The fifth ⁴Pᵉ level of Fe²³⁺, by projecting the repulsion

Fe²³⁺ has three electrons around a clamped point nucleus of charge Z = 26. In the continuum, H = Σᵢ(pᵢ²/2 − 26/rᵢ) + Σᵢ<ⱼ 1/rᵢⱼ hartree. The sector ⁴Pᵉ has spin 3/2, L = 1 and even parity, with multiplets at E₁ ≤ E₂ ≤ …. Enclose E₅.

Bounds and ranges are rounded outwards (lower ends down, upper ends up), with the blocks' levels rounded down. The shares kept and each step's gap come from the printed numbers.

Without repulsion the orbitals lie at −338/n², and ⁴Pᵉ begins with 1s2p² at −507; 1s2p3p at −460.056; 1s2p4p at −443.625; 1s2p5p at −436.02; 1s2p6p at −431.889; 1s2p7p at −429.398. So E₅ ≥ −431.889. As Z → ∞ the fifth level becomes 1s2p6p. The hydrogenic Slater integrals of 1s2p6p, in units of Z, are F⁰ = 59/243, G¹ = 112/2187 for 1s2p; F⁰ = 0.02748, G¹ = 0.001599 for 1s6p; F⁰ = 0.02576, F² = 0.002683, G⁰ = 7.900×10⁻⁴, G² = 0.001062 for 2p6p.

For a projector P on pair functions, Cauchy–Schwarz gives 1/r₁₂ ≥ P(P r₁₂ P)⁻¹P (Bazley). With a single function this replaces ⟨1/r₁₂⟩ by 1/⟨r₁₂⟩. At Z = 26 the three pairs of 1s2p6p ⁴Pᵉ are:
pair | number | ⟨1/r₁₂⟩ | ⟨r₁₂⟩ | share kept
1s2p ³P° | 1 | F⁰ − G¹/3 = 5.869 | 0.2070 | 82%
1s6p ³P° | 1 | F⁰ − G¹/3 = 0.7006 | 2.040 | 70%
2p6p ³Pᵉ | 1 | F⁰ − F²/5 + G⁰ − G²/5 = 0.6708 | 2.050 | 73%
Summed over pairs, that keeps 5.81 of a repulsion of 7.24.

Let P cover all pairs from 1s, 2p–6p, so that an electron outside this set feels no repulsion. Lower all omitted orbitals of each l to the first of them, written for instance ≥7p (Fox). This comparison Hamiltonian splits into blocks. The inner block, with all three in the set, has 15 states, starting at −492.999, −450.445, −435.946, −429.269 and −425.681. The others have infinitely degenerate levels. Here are the lowest few, one for each symmetry of the core, which is named by its largest component:
1s2p ³P° + ≥7p: −417.383 − 338/49 ≥ −424.281
1s + ≥3d, ≥3d: −338.000 − 338/9 − 338/9 ≥ −413.112
No such block undercuts −425.681, so E₅ ≥ −425.681.

Next we add hydrogenic shells or compact orbitals r^(l+j) exp(−20.8r), j = 0, 1, …, whose one-electron levels are also replaced by lower bounds. Compact (1,1) means one s and one p in all. At each step E₅ lies above the lesser of the two block columns, and below full CI in the same orbitals, all verified in interval arithmetic. Gaps are relative to 7.122, the best CI energy's rise above −431.889, and times leave out the integrals and the other moves.
step | added | states | inner block's fifth level | lowest other block | CI | gap | seconds | other moves tried, and their gaps
1 | 1s, 2p–6p | 15 | −425.681 | ³P° + ≥7p at −424.281 | −424.493 | 17% | 0.06 | –
2 | compact (1,1) | 42 | −425.177 | ³P° + ≥7p at −423.812 | −424.532 | 9.1% | 0.02 | 7p: 13%
3 | compact (2,2,1) | 137 | −424.996 | ³P° + ≥7p at −423.672 | −424.576 | 5.9% | 0.05 | 7p: 5.9%
4 | 7p | 176 | −424.931 | ³P° + ≥8p at −422.056 | −424.714 | 3.0% | 0.04 | compact (3,3,2,1): 4.5%; 3d: 5.8%
5 | compact (3,3,2,1) | 404 | −424.867 | ³P° + ≥8p at −422.026 | −424.729 | 1.9% | 0.08 | 8p: 2.5%; 3d: 3.0%
6 | compact (5,4,3,2) | 843 | −424.832 | ³P° + ≥8p at −422.011 | −424.741 | 1.3% | 0.1 | 8p: 1.5%; 3d: 1.9%
7 | compact (7,6,5,4,3) | 2811 | −424.797 | ³P° + ≥8p at −421.999 | −424.755 | 0.59% | 0.3 | 8p: 0.91%; 3d: 1.2%
8 | 8p | 3104 | −424.791 | ³P° + ≥9p at −420.890 | −424.763 | 0.39% | 0.4 | 3d: 0.58%
9 | 9p | 3415 | −424.789 | ³P° + ≥10p at −420.097 | −424.765 | 0.34% | 0.3 | 3d: 0.38%
10 | 10p | 3744 | −424.787 | ³P° + ≥11p at −419.511 | −424.766 | 0.29% | 0.4 | 3d: 0.32%
11 | 11p | 4091 | −424.787 | ³P° + ≥12p at −419.065 | −424.766 | 0.29% | 0.4 | 3d: 0.29%
12 | 12p | 4456 | −424.786 | ³P° + ≥13p at −418.717 | −424.767 | 0.27% | 0.5 | 3d: 0.27%
Thus −424.786 ≤ E₅ ≤ −424.767, from step 12.

These diagnostics are uncertified, and use unrounded values. The last CI state's repulsion of 7.00 comes mainly from the pair symmetries below. The fourth column is the share that the projection misses in each step's own CI state. The last is how far the fifth inner level, whichever state that then is, falls if this symmetry's repulsion is dropped.
symmetry | pairs | repulsion | missed at steps 1–12 | fall
³P° | 2.00 | 6.37 | 15%, 4.3%, 1.7%, 1.3%, 0.71%, 0.43%, 0.20%, 0.19%, 0.19%, 0.19%, 0.19%, 0.19% | 6.45
³Pᵉ | 1.00 | 0.626 | 28%, 12%, 7.2%, 3.4%, 1.6%, 0.98%, 0.44%, 0.38%, 0.36%, 0.35%, 0.35%, 0.35% | 0.633
In all 0.014 is missed, 85% of it in ³P° pairs, against a last gap of 0.019. Traces aside, the CI state (in brackets, the inner block's) has 1.000 (1.000) s and 2.000 (2.000) p electrons, and in unscreened orbitals it includes 91.7% (91.8%) 1s2p6p, 4.7% (4.6%) 1s2p7p, 2.1% (2.1%) 1s2p5p and 0.50% (0.48%) 1s2p8p.

A core with L = 0 and even parity can't couple with a free electron to Pᵉ. The ⁴Pᵉ continuum starts at the lowest ³P° level of Fe²⁴⁺, which a separate calculation puts in [−416.706, −416.704]. So E₅ is bound by 8.061 to 8.082 hartree (219.35 to 219.93 eV). Step 12's other eigenvalues put E₁ in [−491.342, −491.310], E₂ in [−449.223, −449.202], E₃ in [−434.945, −434.921] and E₄ in [−428.354, −428.335]. With the inner block's next level in place of its fifth, the lower bound on E₆ first clears −424.767 at step 1, with −424.281, and reaches −422.641 at step 12, which proves E₆ − E₅ ≥ 2.126.

Beyond first order, Δ = E₅ + (23/36)Z² − 0.27847Z lies in [−0.138, −0.118]. Projection and CI at other charges give:
Si¹¹⁺, Z = 14 (1s, 2p–11p, 3d + 25 compact): E₅ in [−121.4529, −121.4437], Δ in [−0.1293, −0.1200]
Ar¹⁵⁺, Z = 18 (1s, 2p–11p, 3d + 25 compact): E₅ in [−202.120, −202.106], Δ in [−0.133, −0.118]